Free energy of the spin-½ Heisenberg antiferromagnet on the square-centred square–octagon lattice with two types of bond at T = 5

The infinite square-centred square–octagon lattice has sites A to E in each cell (x,y). With a bare letter meaning cell 0, the bonds of type 1 are the translates of A–C, A–E(0,−1), B–C, B–D(−1,0), C–D and C–E; those of type 2 are the translates of A–B, A–D, B–E and D–E. Each site has Pauli matrices σ = (X, Y, Z), and H is the sum of σᵢ·σⱼ over bonds of type 1 and 2 σᵢ·σⱼ over bonds of type 2. Bound f = −T ln tr e^(−H/T) per site.

Bounds are rounded outwards (lower ones down, upper ones up). Gaps and their scale Δ come from the printed numbers, and Δ is rounded up.

Cover the lattice with copies of a tile of N sites. The product of their Gibbs states gives Nf ≤ −T ln tr e^(−H_tile/T) + ⟨cut bonds⟩ (Gibbs–Bogoliubov). For a lower bound, put bonds related by H's symmetries in one class, and divide each coupling in the tile by the share of its class that the tiles keep. H is then the mean of that tiling's symmetric images, and as f is concave in H, Nf is at least the scaled tile's free energy.

The tile 1 = A, 2 = B, 3 = C, 4 = D, 5 = E has these levels.
total spin 1/2: −16, −12, −4 (×2), 0
total spin 3/2: −6, 2 (×3)
total spin 5/2: 12
The trace is 2e^(16/5) + 2e^(12/5) + 4e^(6/5) + 4e^(4/5) + 2 + 12e^(−2/5) + 6e^(−12/5) ≈ 103.88, and the cut bonds average zero, so f ≤ −4.6432. It lacks a class of bond, and so gives no lower bound.

These are the bounds from the tiles found to keep the most squared coupling, with times that leave out that search.
N | bonds kept | f ≥ | f ≤ | time
5 | 8 of 10 | – | −4.6432 | 0.01 s
10 | 17 of 20 | −5.0264 | −4.6641 | 0.1 s

Now order the sites by y, then x, then letter. Give each a shield, a few earlier sites, and let h be its bonds to earlier sites. By strong subadditivity, f is at least the mean over sites of ⟨h⟩ − T[S(site and shield) − S(shield)]. Each term alone is at least −T ln λmax(R), where R is e^(−h/T) traced over the site.
A has the earlier neighbour E(0,−1), and R = 2.139. Its shield then grows by D(−1,0), E(1,−1), E(−1,0), E(2,−1), E(3,−1).
B has the earlier neighbours A, D(−1,0), and R has eigenvalues 2.189, 3.038 (×3). Its shield then grows by E(1,−1), E(−1,0), E(2,−1), E(−2,0).
C has the earlier neighbours B, A, and R has eigenvalues 2.000, 2.377 (×3). Its shield then grows by E(1,−1), E(−1,0), E(2,−1), E(−2,0).
D has the earlier neighbours C, A, and R has eigenvalues 2.189, 3.038 (×3). Its shield then grows by B, E(1,−1), E(2,−1), E(−1,0).
E has the earlier neighbours D, C, B, and R has eigenvalues 2.139 (×2), 3.126 (×2), 4.588 (×4). Its shield then grows by E(−1,0), E(−2,0), E(1,−1).
So −ln(2.139 × 3.038 × 2.377 × 3.038 × 4.588) gives f ≥ −5.38. The Markov entropy decomposition instead minimizes that mean over density matrices that agree wherever their images under H's symmetries overlap, with shields grown to k sites. Its gap to the best tiling's f ≤ −4.6641 is given relative to Δ = 1.35, the most that the best lower bound lets f lie below −T ln 2.
k | unknown averages | f ≥ | gap/Δ | time
1 | 8 | −4.9685 | 23% | 0.2 s
2 | 9 | −4.9275 | 20% | 0.2 s
3 | 26 | −4.8227 | 12% | 0.2 s
4 | 99 | −4.8065 | 11% | 0.6 s
5 | 415 | −4.8064 | 11% | 3 s
6 | 1572 | −4.8062 | 11% | 23 s

These are some uncertified averages in the density matrices that attain those bounds, with a dash where none of them holds the sites.
average | k = 1 | k = 2 | k = 6
⟨XX⟩ on A, C | −0.076 | −0.075 | −0.080
⟨XX⟩ on A, E(0,−1) | −0.293 | −0.232 | −0.205
⟨XX⟩ on A, B | −0.480 | −0.482 | −0.441
⟨ZZ⟩ on A, D(−1,0) | 0.295 | 0.123 | 0.065
⟨ZZ⟩ on E(0,−1), D(−1,0) | – | −0.387 | −0.013
⟨ZZ⟩ on D, B | 0.333 | 0.333 | 0.217

For comparison, the high-temperature series −T ln 2 − (33/5)T⁻¹ − (14/5)T⁻² + (183/10)T⁻³ is no bound. It is set beside the bounds on f here.
T | k = 4 ≥ | tiles ≤ | series
20 | −14.200 | −14.174 | −14.198
10 | −7.612 | −7.556 | −7.601
5 | −4.807 | −4.664 | −4.751
5/2 | −3.991 | −3.683 | −3.650
5/4 | −3.885 | −3.402 | 1.431